Counting the levels of a sum of two powers

In the continuum in three dimensions, H = −∇² + V(r) (ħ = 1, mass ½), with V(r) = r^(5/2) + 15r. For E = 50, 40 and 30, limit the number N(ℓ) of levels below E with angular momentum ℓ, and the total Σ(2ℓ + 1)N(ℓ).

Limits and their constants are rounded outwards to the digits shown (lower ones down, upper ones up), before being turned into whole counts. The tables' limits and the percentages come from the printed numbers.

In t = ln r, N(ℓ) counts the levels of −d²/dt² − q below −λ², where λ = ℓ + ½ and q = r²(E − V). At E = 50, q = 50r² − 15r³ − r^(9/2), which peaks at r ≈ 1.8 and vanishes at 2.60. As q ≤ 60.44 ≤ 8.5², only ℓ ≤ 7 can count (Hardy). Each nodal interval needs its own share of ∫q₊^p dt, where q₊ = max(q, 0) (Bargmann for p = 1, otherwise Glaser–Martin–Grosse–Thirring):
∫q₊ dt ≈ 64.746, times 1/2, gives N ≤ 32.38/λ
∫q₊² dt ≈ 2621.6, times 3/16, gives N ≤ 491.6/λ³
∫q₊⁴ dt ≈ 6580100, times 945/8192, gives N ≤ 759100/λ⁷
∫√q₊ dt ≈ 12.955, times 2/π, gives N ≤ 8.25, as V is monotonic (Calogero–Cohn)
Solvable wells in t, with y ∝ r^b, give both limits. Morse's c + A(2y − y²) has ⌈(√A − √(λ² − c))/|b| − ½⌉ levels. A negative count means none. Interval arithmetic proves:
(a) Aimed at ℓ = 0, y = (r/1.8)^(5/2) allows q ≥ 60(2y − y²), so N ≥ ⌈2.598 − 2λ/5⌉.
(b) Aimed at ℓ = 5, y = (r/1.9)² allows q ≤ 7.44 + 57(2y − y²), so N ≤ ⌈3.275 − √(λ² − 7.44)/2⌉ for λ² > 7.44.
(c) Aimed at ℓ = 0, y = (r/1.8)^(3/2) allows q ≤ 62(2y − y²), so N ≤ ⌈4.750 − 2λ/3⌉.
The table has the three integral limits that depend on λ, which are to be rounded down, and the lettered ones, which are to be rounded up. Then come the range that all the limits prove, Calogero and Cohn's included, and the true N from a validated node count.
ℓ | p=1 | p=2 | p=4 | (a) | (b) | (c) | proved | N
0 | 64.8 | 3940 | 97200000 | 2.39 | none | 4.42 | 3–5 | 4
1 | 21.6 | 146 | 44500 | 1.99 | none | 3.75 | 2–4 | 3
2 | 12.96 | 31.5 | 1250 | 1.59 | none | 3.09 | 2–4 | 3
3 | 9.26 | 11.5 | 118 | 1.19 | 2.18 | 2.42 | 2–3 | 2
4 | 7.20 | 5.40 | 20.4 | 0.79 | 1.49 | 1.75 | 1–2 | 2
5 | 5.89 | 2.96 | 4.99 | 0.39 | 0.89 | 1.09 | 1 | 1
6 | 4.99 | 1.80 | 1.55 | −0.01 | 0.33 | 0.42 | 0–1 | 1
7 | 4.32 | 1.17 | 0.57 | −0.41 | −0.21 | −0.25 | 0 | 0
The total, 84, is bracketed by 3 + 6 + 10 + 14 + 9 + 11 = 53 and 5 + 12 + 20 + 21 + 18 + 11 + 13 = 100. For ℓ ≤ 7, Bargmann alone allows 480, and all the integrals 208. Numerically, as λ rises from ½, N drops at λ ≈ 1.22, 3.12, 4.99 and 6.85. These have Σλ ≈ 16.18 and Σλ³ ≈ 477.9, which are 50% and 97% of their Lieb–Thirring limits, 32.38 and 491.6.

At E = 40, q = 40r² − 15r³ − r^(9/2), which peaks at r ≈ 1.5 and vanishes at 2.19. As q ≤ 33.18 ≤ 6.5², only ℓ ≤ 5 can count. The integrals are about 35.8402, 797.52, 603530 and 9.6626, so N ≤ 17.93/λ, 149.6/λ³, 69630/λ⁷ and 6.16.
(a) Aimed at ℓ = 0, y = (r/1.5)^(5/2) allows q ≥ 33(2y − y²), so N ≥ ⌈1.797 − 2λ/5⌉.
(b) Aimed at ℓ = 4, y = (r/1.6)² allows q ≤ 5.99 + 29(2y − y²), so N ≤ ⌈2.193 − √(λ² − 5.99)/2⌉ for λ² > 5.99.
(c) Aimed at ℓ = 0, y = (r/1.5)^(3/2) allows q ≤ 34(2y − y²), so N ≤ ⌈3.388 − 2λ/3⌉.
ℓ | p=1 | p=2 | p=4 | (a) | (b) | (c) | proved | N
0 | 35.9 | 1200 | 8920000 | 1.59 | none | 3.06 | 2–4 | 3
1 | 11.96 | 44.4 | 4080 | 1.19 | none | 2.39 | 2–3 | 2
2 | 7.18 | 9.58 | 115 | 0.79 | 1.94 | 1.73 | 1–2 | 2
3 | 5.13 | 3.49 | 10.9 | 0.39 | 0.95 | 1.06 | 1 | 1
4 | 3.99 | 1.65 | 1.87 | −0.01 | 0.31 | 0.39 | 0–1 | 1
5 | 3.26 | 0.90 | 0.46 | −0.41 | −0.26 | −0.27 | 0 | 0
The total, 35, is bracketed by 2 + 6 + 5 + 7 = 20 and 4 + 9 + 10 + 7 + 9 = 39.

At E = 30, q = 30r² − 15r³ − r^(9/2), which peaks at r ≈ 1.2 and vanishes at 1.74. As q ≤ 15.03 ≤ 4.5², only ℓ ≤ 3 can count. The integrals are about 16.387, 165.35, 25675 and 6.5525, so N ≤ 8.194/λ, 31.01/λ³, 2962/λ⁷ and 4.18.
(a) Aimed at ℓ = 0, y = (r/1.2)^(5/2) allows q ≥ −0.01 + 15(2y − y²), so N ≥ ⌈1.049 − 2√(λ² + 0.01)/5⌉.
(b) Aimed at ℓ = 0, y = (r/1.2)^(3/2) allows q ≤ 0.05 + 15(2y − y²), so N ≤ ⌈2.082 − 2√(λ² − 0.05)/3⌉.
ℓ | p=1 | p=2 | p=4 | (a) | (b) | proved | N
0 | 16.4 | 249 | 380000 | 0.84 | 1.79 | 1–2 | 2
1 | 5.47 | 9.19 | 174 | 0.44 | 1.10 | 1–2 | 1
2 | 3.28 | 1.99 | 4.86 | 0.04 | 0.43 | 1 | 1
3 | 2.35 | 0.73 | 0.47 | −0.36 | −0.24 | 0 | 0
The total, 10, is bracketed by 1 + 3 + 5 = 9 and 2 + 6 + 5 = 13.